A quantum dot of 17 unit cubes in three layers

Layer 1:
· · A · ·
· B C · ·
D E F · ·
G H I · ·

Layer 2:
· · · · ·
· · J · ·
· K L M ·
· · N O P

Layer 3:
· · · · ·
· · Q · ·
· · · · ·
· · · · ·

Layers are stacked along z, with x to the right and y up the page. Bound the lowest eigenvalue λ of the continuum −∇² in the union of A to Q, with ψ = 0 on its surface. Where is the coarse lower bound's slack?

Bounds are rounded outwards (lower ones down, upper ones up). Gaps come from the printed bounds.

Enlarging the dot lowers λ, so the enclosing 5×4×3 box gives λ ≥ π²(1/25 + 1/16 + 1/9) ≥ 2.108. The ball of the same volume 17, with a radius just under 1.5951, lies lower too (Faber–Krahn), so λ ≥ π²/1.5951² ≥ 3.879. Along a wall-to-wall chord of length ℓ, the kinetic energy is at least π²/ℓ² per unit probability. Summed over the axis-parallel chords through a point, 1/ℓ² is 1/16 + 1/9 + 1/4 = 61/144 in C, F and I; 1/9 + 1/9 + 1/4 = 17/36 in E, L and N; 1/9 + 1/9 + 1 = 11/9 in H and J; 1/9 + 1/4 + 1 = 49/36 in B, D, G, K, M and O; 1/16 + 1 + 1 = 33/16 in A; 1/9 + 1 + 1 = 19/9 in P and Q. So λ ≥ 61π²/144 ≥ 4.180.

A plane section, which costs at least its own lowest level (certified separately), can replace two of the chords. Each cube then pays for its section and for the chord normal to it.

normal | sections and their lower bounds | a cheapest cube | λ ≥
x | ACFIJLNQ 3.40; BEHK 8.10; DG, MO 12.33; P 19.73 | F: 3.40 + π²/9 | 4.49
y | DEFKLM 4.49; GHINOP 8.44; BCJQ 9.35; A 19.73 | F: 4.49 + π²/16 | 5.10
z | ABCDEFGHI 2.69; JKLMNOP 4.16; Q 19.73 | C: 2.69 + π²/9 | 3.78

The inscribed 2×3×1 box BCEFHI gives λ ≤ 49π²/36 ≤ 13.44. A better trial state mixes the normalized ground states of four boxes, each extended by zero: u₁ on BCEFHI (2×3×1, level 13.44), u₂ on CFIJLN (1×3×2, level 13.44), u₃ on EFKL (2×1×2, level 14.81) and u₄ on LMNO (2×2×1, level 14.81). Where they overlap, (∫uᵢuⱼ, ∫∇uᵢ·∇uⱼ) is (0.360, 2.18) for u₁u₂; (0.429, 2.60) for u₁u₃ and u₂u₃; (0.291, 1.77) for u₂u₄; (0.114, 0.283) for u₃u₄. These are rounded to the safe side, and ψ = 9u₁ + 10u₂ + 8u₃ + 4u₄ has ∫ψ² ≥ 486.792 and ∫|∇ψ|² ≤ 4959.952, so λ ≤ 10.19.

Hersch's method gives each shared face its own number p, and adds p∫ψ² over that face to the energy on one side and −p∫ψ² on the other, which changes nothing in total. Each cube then separates into intervals with these Robin coefficients at their ends (∞ at walls), and λ is at least the lowest cube's level. The table gives each interval's two coefficients and its ground state, with rounded constants and coordinates measured within the cube, and adds up the exact levels, each rounded down.

cube | x ends: ground state | y | z | level ≥
A | (∞, ∞): sin(πx) | (−3.5, ∞): sinh(3.49(1−y)) | (∞, ∞): sin(πz) | 9.86 − 12.21 + 9.86 = 7.51
B | (∞, −1.1): sinh(0.553x) | (−1.6, ∞): sinh(1.43(1−y)) | (∞, ∞): sin(πz) | −0.31 − 2.04 + 9.86 = 7.51
C | (1.1, ∞): sin(2.06(1−x)) | (−1.1, 3.5): sinh(0.908(1−y) + 0.27) | (∞, 0.9): sin(1.99z) | 4.24 − 0.83 + 3.97 = 7.38
D | (∞, −2.6): sinh(2.57x) | (1.3, ∞): sin(2.12(1−y)) | (∞, ∞): sin(πz) | −6.61 + 4.49 + 9.86 = 7.74
E | (2.6, −0.6): sin(0.512x + 0.19) | (1.4, 1.6): cos(1.54y − 0.74) | (∞, 1.5): sin(2.17z) | 0.26 + 2.37 + 4.72 = 7.35
F | (0.6, ∞): sin(1.88(1−x)) | (0.8, 1.1): cos(1.27y − 0.56) | (∞, −0.1): sin(1.50z) | 3.53 + 1.62 + 2.26 = 7.41
G | (∞, −1.4): sinh(1.14x) | (∞, −1.3): sinh(0.978y) | (∞, ∞): sin(πz) | −1.31 − 0.96 + 9.86 = 7.59
H | (1.4, −1.1): sinh(1.07x + 1.0) | (∞, −1.4): sinh(1.14y) | (∞, ∞): sin(πz) | −1.14 − 1.31 + 9.86 = 7.41
I | (1.1, ∞): sin(2.06(1−x)) | (∞, −0.8): sin(0.759y) | (∞, 0.1): sin(1.63z) | 4.24 + 0.57 + 2.66 = 7.47
J | (∞, ∞): sin(πx) | (−1.6, ∞): sinh(1.43(1−y)) | (−0.9, 3.5): sinh(0.545(1−z) + 0.16) | 9.86 − 2.04 − 0.30 = 7.52
K | (∞, −1.2): sinh(0.790x) | (∞, ∞): sin(πy) | (−1.5, ∞): sinh(1.29(1−z)) | −0.63 + 9.86 − 1.66 = 7.57
L | (1.2, 2.4): cos(1.62x − 0.64) | (1, 1.6): cos(1.44y − 0.61) | (0.1, ∞): sin(1.63(1−z)) | 2.61 + 2.08 + 2.66 = 7.35
M | (−2.4, ∞): sinh(2.36(1−x)) | (0.4, ∞): sin(1.79(1−y)) | (∞, ∞): sin(πz) | −5.56 + 3.20 + 9.86 = 7.50
N | (∞, 2): sin(2.29x) | (∞, −1): y | (−0.1, ∞): sin(1.50(1−z)) | 5.23 + 2.26 = 7.49
O | (−2, 3.5): sinh(1.98(1−x) + 0.64) | (∞, −0.4): sin(1.26y) | (∞, ∞): sin(πz) | −3.92 + 1.59 + 9.86 = 7.53
P | (−3.5, ∞): sinh(3.49(1−x)) | (∞, ∞): sin(πy) | (∞, ∞): sin(πz) | −12.21 + 9.86 + 9.86 = 7.51
Q | (∞, ∞): sin(πx) | (∞, ∞): sin(πy) | (−3.5, ∞): sinh(3.49(1−z)) | 9.86 + 9.86 − 12.21 = 7.51

Hence λ ≥ 7.35, set by E and L, which beats the planes' 5.10. Subdividing tightens this. Each row below uses the optimal p on its grid for the lower bound, and Rayleigh–Ritz with piecewise triquadratic functions for the upper one. Graded parts grow as 1:3:5 from both ends.

parts per side | numbers p | functions | lower | upper | gap/upper | time
1 | 23 | 47 | 7.42 | 8.78 | 15% | 10 ms
2 equal | 296 | 687 | 7.72 | 8.57 | 9.9% | 40 ms
4 equal | 2816 | 7007 | 8.05 | 8.47 | 5.0% | 0.7 s
4 graded | 2816 | 7007 | 8.16 | 8.44 | 3.3% | 0.7 s
6 graded | 10008 | 25487 | 8.27 | 8.43 | 1.9% | 5.7 s

With undivided cubes, the best p makes all 17 levels equal, and their Lagrange multipliers act as probabilities. On the best trial state the 17 inequalities have a total slack of 8.43 − 7.42 ≈ 1.0. The shares, uncertified, are:

cube | multiplier | trial probability | slack
F | 22.4% | 27.5% | 11.3%
L | 23.5% | 22.5% | 29.1%
E | 17.3% | 17.3% | 17.6%
I | 6.5% | 6.4% | 9.3%
C | 5.7% | 5.9% | 7.0%
K | 5.5% | 5.2% | 4.5%
N | 6.1% | 4.9% | 9.3%
H | 3.3% | 2.9% | 2.7%
J | 3.2% | 2.9% | 3.0%
B | 2.5% | 2.2% | 2.7%
M | 1.8% | 1.1% | 2.1%
O | 1.3% | 0.6% | 0.6%
D | 0.6% | 0.4% | 0.5%
the other four together | 0.3% | 0.2% | 0.3%